Seven protons and seven neutrons in the 0g9/2 shell with J = 0 and J = 9 pairing: bounds on the lowest I = 7, T = 0 level

Seven protons and seven neutrons occupy one j = 9/2 orbit, a finite basis of 20 states, as in the simplest model of ⁹⁴Ag on a ⁸⁰Zr core. In MeV,
H = −n₀ − 0.25 n₉,
where n_J counts the pairs of angular momentum J = 0, …, 9 (isospin 1 for even J, 0 for odd). Bound E, the lowest of the 30 levels with total spin I = 7 and isospin T = 0.

Bounds are rounded outwards (lower ones down, upper ones up), and the certificate's collected terms down. Gaps and percentages come from the printed numbers.

⟨H⟩ depends only on the mean n_J ≥ 0, so minimizing it under any conditions that every state obeys bounds E from below. There are 14·13/2 = 91 pairs, so E ≥ 91·(−1) = −91. Written as a sum over pairs, T² fixes Y = n₀ + n₂ + n₄ + n₆ + n₈ at T(T + 1)/2 + 3·14·12/8 = 63. Likewise I² fixes X = 2 n₁ + 6 n₂ + 12 n₃ + 20 n₄ + 30 n₅ + 42 n₆ + 56 n₇ + 72 n₈ + 90 n₉ at I(I + 1) + 14·12·j(j + 1) = 56 + 4158 = 4214. These sum rules give −46.48, at n₀ ≈ 39.47, n₈ = 847/36 and n₉ = 28.

The square of the rank-k multipole operator (k = 2, …, 9) can't be negative. Recoupled into pairs, it is G_k = 14 + 2 Σ R_k(J) n_J ≥ 0, with R_k(J) = −10(−1)^J{9/2 9/2 J; 9/2 9/2 k} (a 6j symbol). The isovector one (k ≥ 1) is G′_k = 42 + 2 (Σ_(J even) − 3 Σ_(J odd)) R_k(J) n_J ≥ 0. The six holes form pairs too. In a channel of w = 2J + 1 (singlet) or 3(2J + 1) (triplet) states, reordering the operators counts h_J = n_J + w(1 − 2·14/20) ≥ 0 of them, so n₀ ≥ 6/5, n₁ ≥ 6/5, n₂ ≥ 6, n₃ ≥ 14/5, n₄ ≥ 54/5, n₅ ≥ 22/5, n₆ ≥ 78/5, n₇ ≥ 6, n₈ ≥ 102/5 and n₉ ≥ 38/5. The SO(5) quasi-spin Casimir gives n₀ = [(14 − v)(12 − v)/4 + t(t + 1)]/10 at seniority v and reduced isospin t. State counting allows (v, t) = (2, 0), (4, 1) and (6, 0), with n₀ = 3, 11/5 and 6/5, so n₀ ≤ 3.

Of these 28 inequalities the minimum violates 17. Each step imposes the violated one that raises the bound most. Only the closest runners-up are named, and bounds come from the unrounded minima.
1. Imposing n₀ ≤ 3 gives E ≥ −10.00, at n₀ = 3, n₄ = 413/11, n₆ = 247/11 and n₉ = 28. In its place, G₅ (which was −74) would give −18.86, G₉ (which was −65) would give −23.04 and G₇ (which was −66) would give −24.97.
2. G′₁ = 42 − (198 n₀ − 570 n₁ + 174 n₂ − 450 n₃ + 118 n₄ − 234 n₅ + 30 n₆ + 78 n₇ − 90 n₈ + 486 n₉)/99 is −153 there. Imposing G′₁ ≥ 0 gives E ≥ −7.32, at n₀ = 3, n₁ ≈ 10.76, n₂ ≈ 25.44, n₈ ≈ 34.56 and n₉ ≈ 17.24. In its place, n₇ ≥ 6 would give −8.50, n₅ ≥ 22/5 would give −8.90 and n₃ ≥ 14/5 would give −9.30.
3. Imposing n₇ ≥ 6 gives E ≥ −6.39, at n₀ = 3, n₁ ≈ 8.44, n₂ ≈ 25.44, n₇ = 6, n₈ ≈ 34.56 and n₉ ≈ 13.56. In its place, G′₂ (which was −45) would give −6.85.
4. Imposing n₅ ≥ 22/5 gives E ≥ −6.04, at n₀ = 3, n₁ ≈ 5.44, n₂ ≈ 25.44, n₅ = 22/5, n₇ = 6, n₈ ≈ 34.56 and n₉ ≈ 12.16. In its place, n₃ ≥ 14/5 would give −6.32.
5. Imposing n₃ ≥ 14/5 gives E ≥ −5.97, at n₀ = 3, n₁ ≈ 2.96, n₂ ≈ 25.44, n₃ = 14/5, n₅ = 22/5, n₇ = 6, n₈ ≈ 34.56 and n₉ ≈ 11.84. In its place, n₄ ≥ 54/5 would give no gain.
6. Imposing n₄ ≥ 54/5 gains nothing, but moves the minimum to n₀ = 3, n₁ ≈ 2.96, n₂ ≈ 16.93, n₃ = 14/5, n₄ = 54/5, n₅ = 22/5, n₇ = 6, n₈ ≈ 32.27 and n₉ ≈ 11.84.
7. Imposing n₆ ≥ 78/5 gains nothing, but moves the minimum to n₀ = 3, n₁ ≈ 2.96, n₂ ≈ 9.84, n₃ = 14/5, n₄ = 54/5, n₅ = 22/5, n₆ = 78/5, n₇ = 6, n₈ ≈ 23.76 and n₉ ≈ 11.84.
8. G₃ = 14 − (6006 n₀ + 4550 n₁ + 2093 n₂ − 555 n₃ − 2429 n₄ − 2709 n₅ − 1120 n₆ + 1568 n₇ + 2940 n₈ − 1764 n₉)/3003 is −3.74 there. Imposing G₃ ≥ 0 gains nothing, but moves the minimum to n₀ = 3, n₁ ≈ 2.96, n₂ ≈ 7.96, n₃ = 14/5, n₄ ≈ 13.19, n₅ = 22/5, n₆ = 78/5, n₇ = 6, n₈ ≈ 23.25 and n₉ ≈ 11.84.
Now all 28 hold, and n₄ ≥ 54/5 is no longer tight. For a certificate, subtract the conditions with rounded multipliers, collect terms, and give all 91 pairs the lowest coefficient:
H ≥ H − (3 − n₀) − 0.01758 G′₁ − 0.1534 h₇ − 0.07955 h₅ − 0.02841 h₃ − 0.1349 (Y − 63) + 0.0007102 (X − 4214)
≥ 3.1175 − 0.0998 n₀ − 0.0998 n₁ − 0.0998 n₂ − 0.0998 n₃ − 0.0998 n₄ − 0.0998 n₅ − 0.0998 n₆ − 0.0998 n₇ − 0.0998 n₈ − 0.0998 n₉
≥ 3.1175 − 91·0.0998 ≥ −5.97.
Leaving out one group at a time, the linear program falls to −7.04 without seniority, to −6.35 without the G′_k and to −6.16 without the hole pairs, and can spare the even-rank G_k or the odd-rank G_k.

Trial states in this sector bound E from above. One of greatest G₂, with n_J ≈ 1.75, 1.88, 9.33, 3.84, 12.68, 4.66, 15.84, 6.49, 23.40, 11.12, gives E ≤ −4.53. The best I = 7, T = 0 vector in 504 determinants (0.2 s), with n_J ≈ 2.96, 1.57, 7.09, 3.60, 12.21, 5.21, 17.57, 7.84, 23.16, 9.78, gives E ≤ −5.40. The best vector's excess of 0.57 MeV over −5.97 comes from the certificate's terms (multiplier times value in the unrounded state), led by 0.1534·1.84 for h₇ (50%), 0.01758·8.33 for G′₁ (26%), 0.07955·0.805 for h₅ (11%), 1·0.0352 for (3 − n₀) (6%) and 0.02841·0.800 for h₃ (4%). The other 3% is rounding.

For O of the form a†a†a† (T1) or a†a†a (T2), the three-body terms of O†O + OO† ≥ 0 cancel, which leaves 49 matrix conditions on the n_J, of size ≤ 10. Another minimum of the linear program violates 16, above all T2 at rank 5/2 and isospin 1/2. That one implies −30 n₀ − 87 n₁ + 52 n₂ − 6 n₃ + 9 n₄ + 46 n₅ − 10 n₆ + 96 n₇ − 19 n₈ − 36 n₉ ≥ 0, where step 8 has −77, and this cut alone gives −5.94. With all 49, a minimum (uncertified) has n_J ≈ 3.00, 2.04, 7.87, 3.68, 12.92, 4.75, 15.60, 6.35, 23.61, 11.19.
conditions | E ≥ | gap | time
sum rules | −46.48 | 2600% | <1 ms
linear program | −5.97 | 36% | 5 ms
+ T1 | −5.97 | 36% | 40 ms
+ T2 | −5.80 | 25% | 0.1 s
Gaps to the upper bound are shares of the 1.58 MeV of binding below −3.82, the mean energy of all T = 0 states. So −5.80 ≤ E ≤ −5.40 MeV, with the lower bound from the T2 row, whose own certificate isn't printed.

Nearby spins have these numbers of levels, two lower bounds and upper bound.
I | levels | linear program | + T1, T2 | E ≤
3 | 24 | −5.93 | −5.78 | −5.35
4 | 19 | −5.14 | −4.99 | −4.69
5 | 28 | −5.95 | −5.79 | −5.40
6 | 24 | −5.16 | −5.00 | −4.75
7 | 30 | −5.97 | −5.80 | −5.40
8 | 22 | −5.18 | −5.01 | −4.88
9 | 27 | −5.99 | −5.82 | −5.57
10 | 19 | −5.20 | −5.03 | −4.88
The lowest T = 0 level lies at or below −5.57. Run on all 20 possible spins, listed or not, the linear program leaves I = 1, 3, 5, 7 or 9 for it, the least bound among the rest being −5.28 at I = 15. Adding T1 and T2 excludes no more.